Cutting [5]cycloparaphenylene into fragments: lower bounds in the Hubbard model

The molecule is C₃₀H₂₀, with the SMILES C1=CC2=CC=C1C1=CC=C(C=C1)C1=CC=C(C=C1)C1=CC=C(C=C1)C1=CC=C2C=C1. Its 30 carbons, numbered in that order, have one π orbital each, and the 35 bonds are 1–2–…–12, 13–14–15–16–17–18, 19–20–21–22–23–24, 25–26–27–28–29–30, 1–6, 3–28, 7–12, 10–13, 13–18, 16–19, 19–24, 22–25 and 25–30. The Hamiltonian is H = −t Σ hᵢⱼ + U Σ nᵢ↑nᵢ↓, where hᵢⱼ = Σσ (c†ᵢσ cⱼσ + h.c.) hops along a bond. Here t = 1 and U = 8, so energies are in units of t.

We bound E₀, the lowest energy of this finite lattice model with 30 π electrons, using interacting pieces of at most six atoms.

Bounds are rounded outwards (lower ones down, upper ones up). Gaps and percentages come from the printed numbers.

From above, the best determinant found, which breaks spin symmetry with |n↑ − n↓| up to 0.94, gives −8.560 and a matrix-product state of bond dimension 300 gives E₀ ≤ −11.079, with a hopping energy of −21.2. For a lower bound, put xᵢ = nᵢ − 1 and qᵢ = xᵢ²/2. Since Σxᵢ = 0, the on-site terms equal 8Σqᵢ. If H is cut into pieces, E₀ is at least the sum of their lowest eigenvalues, each taken over all electron numbers N and spins S (Anderson's bound).

Start with the stars (an atom and its neighbours). Each term is shared equally among those of the 30 pieces that contain it. Like pieces share a row.

piece | how many | N, S | energy ≥
−(1/2)(h₁₂ + h₂₃) + (8/3)(q₁ + q₂) + 2q₃ | 20 | 3, 1/2 | −0.5282
−(1/2)(h₁₆ + h₅₆ + h₆₇) + (8/3)(q₁ + q₅) + 2(q₆ + q₇) | 10 | 4, 1 | −0.7546

So E₀ ≥ −20×0.5282 − 10×0.7546 = −18.1100. The pieces' ground states disagree: ⟨h₁₆⟩ is 0.80 in {1, 5, 6, 7} but 1.03 in {1, 2, 6} (the symmetry-averaged trial state has 0.62), and ⟨q₃⟩ is 0.050 in {1, 2, 3} but 0.109 in {2, 3, 4, 28} (the trial state has 0.049). Moving a little of a term to the piece where it contributes the higher energy raises the sum.

The next table tunes the shares, then adds a free-electron piece that spans the whole graph (its minimum is −Σ|one-electron levels|), and then lets overlapping pieces trade terms Sᵢ·Sⱼ, xᵢxⱼ and longer hops that cancel in the sum. A linking piece is a bond that those rings miss, with its neighbours if that makes at most six.

pieces | how many | atoms in each | equal | tuned | free piece | trades | gap/hopping energy | seconds
bonds | 35 | 2 | −32.38 | −32.20 | −29.31 | −29.31 | 86% | 0.6
stars | 30 | 3–4 | −18.11 | −14.14 | −14.14 | −14.05 | 14% | 1.4
connected triples | 50 | 3 | −20.30 | −16.77 | −16.77 | −16.76 | 27% | 1.4
hexagons with linking pieces | 10 | 6 | −16.16 | −12.67 | −12.67 | −12.43 | 6.4% | 9.1
connected sets of four | 80 | 4 | −19.42 | −13.57 | −13.57 | −13.10 | 9.5% | 5.7
bonds with all their neighbours | 35 | 4–6 | −17.21 | −12.88 | −12.88 | −12.55 | 6.9% | 15

For the hexagons with linking pieces, the three steps remove 69%, 0% and 5% of the equal shares' gap.

Here is a whole certificate on the hexagons with linking pieces, with the shares from the column “trades” rounded. One piece is left with no terms. Copies are images under the symmetries of H. A piece's slack is its mean in the symmetry-averaged trial state less its bound.

piece | copies | N, S | energy ≥ | slack
−(h₁₂ + h₄₅) − 0.6(h₁₆ + h₂₃ + h₃₄ + h₅₆) + 7.7(q₁ + q₂ + q₄ + q₅) + q₃ + q₆ + 0.3(x₁x₅ + x₂x₄) − 0.6(x₁x₆ + x₂x₃ + x₃x₄ + x₅x₆) − 0.1(S₁·S₅ + S₁·S₆ + S₂·S₃ + S₂·S₄ + S₃·S₄ + S₅·S₆) | 5 | 6, 0 | −1.452 | 0.122
−0.4(h₁₆ + h₅₆ + h₇₈ + h₇,₁₂) − h₆₇ + 0.3(q₁ + q₅ + q₈ + q₁₂) + 7(q₆ + q₇) − 0.3(x₁x₅ + x₈x₁₂) + 0.6(x₁x₆ + x₅x₆ + x₇x₈ + x₇x₁₂) + 0.1(S₁·S₅ + S₁·S₆ + S₅·S₆ + S₇·S₈ + S₇·S₁₂ + S₈·S₁₂) | 5 | 6, 0 | −1.051 | 0.166

So E₀ ≥ −5×1.452 − 5×1.051 = −12.515. The slacks of all copies add up to 1.440, which is this certificate's gap up to rounding, and 58% of that lies in the piece on {1, 5, 6, 7, 8, 12} and its images. The best entry in the table of all the cuts gives −12.43 ≤ E₀ ≤ −11.079.